The mixture A₅B₄C₃ in a one-dimensional trap, with Gaussian forces

Five bosons A of mass 1, four bosons B of mass 2 and three bosons C of mass 4 move in ℝ, each with p²/2m + ½mx² (ħ = ω = 1). A pair at distance r has V = 0.5 exp(−r²) for AA, V = −exp(−r²) for AB, V = −exp(−r²) for AC, V = 0.5 exp(−r²) for BB, V = −exp(−r²) for BC and V = −0.5 exp(−r²) for CC. E is the ground-state energy.

Bounds, including those on the pairs' levels, are rounded outwards (lower ones down, upper ones up). The gap and percentages come from the printed numbers.

The total mass is 5 + 8 + 12 = 25. Post's identity makes H − 1/2 a sum of pair terms ½wp² + ½kr² + V, with k = mm′/25 and w = (m + m′)²/(25mm′). Bazley's projection certifies their levels.
pair | number | k | w | √(wk) | first order | level ≥
AA | 10 | 1/25 | 4/25 | 0.08000 | 0.0400 + 0.2887 | 0.1746
AB | 20 | 2/25 | 9/50 | 0.1200 | 0.0600 − 0.6325 | −0.7264
AC | 15 | 4/25 | 1/4 | 0.2000 | 0.1000 − 0.6667 | −0.6750
BB | 6 | 4/25 | 4/25 | 0.1600 | 0.0800 + 0.3536 | 0.3481
BC | 12 | 8/25 | 9/50 | 0.2400 | 0.1200 − 0.7559 | −0.7050
CC | 3 | 16/25 | 4/25 | 0.3200 | 0.1600 − 0.4082 | −0.2603
So E ≥ 0.5 + 10 × 0.1746 − 20 × 0.7264 − 15 × 0.6750 + 6 × 0.3481 − 12 × 0.7050 − 3 × 0.2603 = −29.5593.

The internal kinetic energy of A₅, B₄ and C₃ can be reshared, since any normalized mix of pᵢ − P/N, pⱼ − P′/N′ and two species' relative momentum is conjugate to r, with P and P′ their total momenta. A share s from N bosons of total mass M gives like pairs w = 4s/M, and n unlike pairs √w = Σ√(s(N − 1)²/Mn) + √((M + M′)²/25MM′n). A gives 0.1 (was 1/5) to AA, 0.49 (was 8/25) to AB and 0.41 (was 12/25) to AC; B gives 0.47 (was 1/5) to AB, 0.12 (was 8/25) to BB and 0.41 (was 12/25) to BC; C gives 0.38 (was 1/5) to AC, 0.38 (was 8/25) to BC and 0.24 (was 12/25) to CC (0.77 s to optimize).
pair | w, rounded down | √(wk) | first order | level ≥
AA | 0.1 × 4/5 ≥ 0.080000 | 0.05657 | 0.0283 + 0.3218 | 0.1508
AB | [√(0.49 × 4/25) + √(0.47 × 9/160) + √(169/20000)]² ≥ 0.28571 | 0.1512 | 0.0756 − 0.5883 | −0.6655
AC | [√(0.41 × 16/75) + √(0.38 × 1/45) + √(289/22500)]² ≥ 0.25097 | 0.2004 | 0.1002 − 0.6663 | −0.6745
BB | 0.12 × 1/2 ≥ 0.060000 | 0.09798 | 0.0490 + 0.3938 | 0.3121
BC | [√(0.41 × 3/32) + √(0.38 × 1/36) + √(1/72)]² ≥ 0.17359 | 0.23569 | 0.1178 − 0.7589 | −0.7099
CC | 0.24 × 1/3 ≥ 0.080000 | 0.22627 | 0.1131 − 0.4298 | −0.3274
Now E ≥ 0.5 + 10 × 0.1508 − 20 × 0.6655 − 15 × 0.6745 + 6 × 0.3121 − 12 × 0.7099 − 3 × 0.3274 = −29.0479.

From above take exp(−½Σar²), with a = −0.0093 for AA, 0.3 for AB, 0.44 for AC, 0.11 for BB, 0.73 for BC and 1 for CC. A pair has ⟨r²⟩ = (1/2)R and ⟨exp(−r²)⟩ = (1 + R)^(−1/2), where R is its resistance in a network of conductances a. Modes within A have stiffness −5 × 0.0093 + 4 × 0.3 + 3 × 0.44 = 2.4735, within B have stiffness 5 × 0.3 + 4 × 0.11 + 3 × 0.73 = 4.13 and within C have stiffness 5 × 0.44 + 4 × 0.73 + 3 × 1 = 8.12. Energies are rounded up.
pair | R | (1/4)a(1/m + 1/m′) | (1/4)kR | ⟨V⟩ | all such pairs
AA | 2/2.4735 ≈ 0.8086 | −0.0046 | 0.0081 | 0.3718 | 3.7530
AB | (4/5)/2.4735 + (3/4)/4.13 + 1/9.764 ≈ 0.6074 | 0.1125 | 0.0122 | −0.7887 | −13.2800
AC | (4/5)/2.4735 + (2/3)/8.12 + 1/10.161 ≈ 0.5039 | 0.1375 | 0.0202 | −0.8154 | −9.8655
BB | 2/4.13 ≈ 0.4843 | 0.0275 | 0.0194 | 0.4105 | 2.7444
BC | (3/4)/4.13 + (2/3)/8.12 + 1/11.90 ≈ 0.3477 | 0.1369 | 0.0279 | −0.8613 | −8.3580
CC | 2/8.12 ≈ 0.2463 | 0.1250 | 0.0395 | −0.4478 | −0.8499
With the centre of mass, E ≤ −25.3560.

So −29.0479 ≤ E ≤ −25.3560. The gap 3.6919 is 8.0% of the trial state's Σ|⟨V⟩| = 45.9, and resharing closed 12% of Post's. Gaussians of the unrounded widths overshoot the reshared levels by totals of 2.5384 for AA, 0.1317 for AB, 0.0570 for AC, 0.8927 for BB, 0.0157 for BC and 0.0009 for CC, leaving 0.0555 for the trial state's extra kinetic energy and rounding. Attraction wins, as E is below the free 6. Without the trap this state has internal energy −27.053 or less, so some of the atoms bind by themselves.

Changing only AB gives:
V for AB | A's share to AB | Post | reshared | upper
exp(−r²) | 0.25 | −8.852 | −8.628 | 2.392
−0.5 exp(−r²) | 0.33 | −21.228 | −20.991 | −17.633
−2 exp(−r²) | 0.66 | −47.126 | −45.763 | −41.595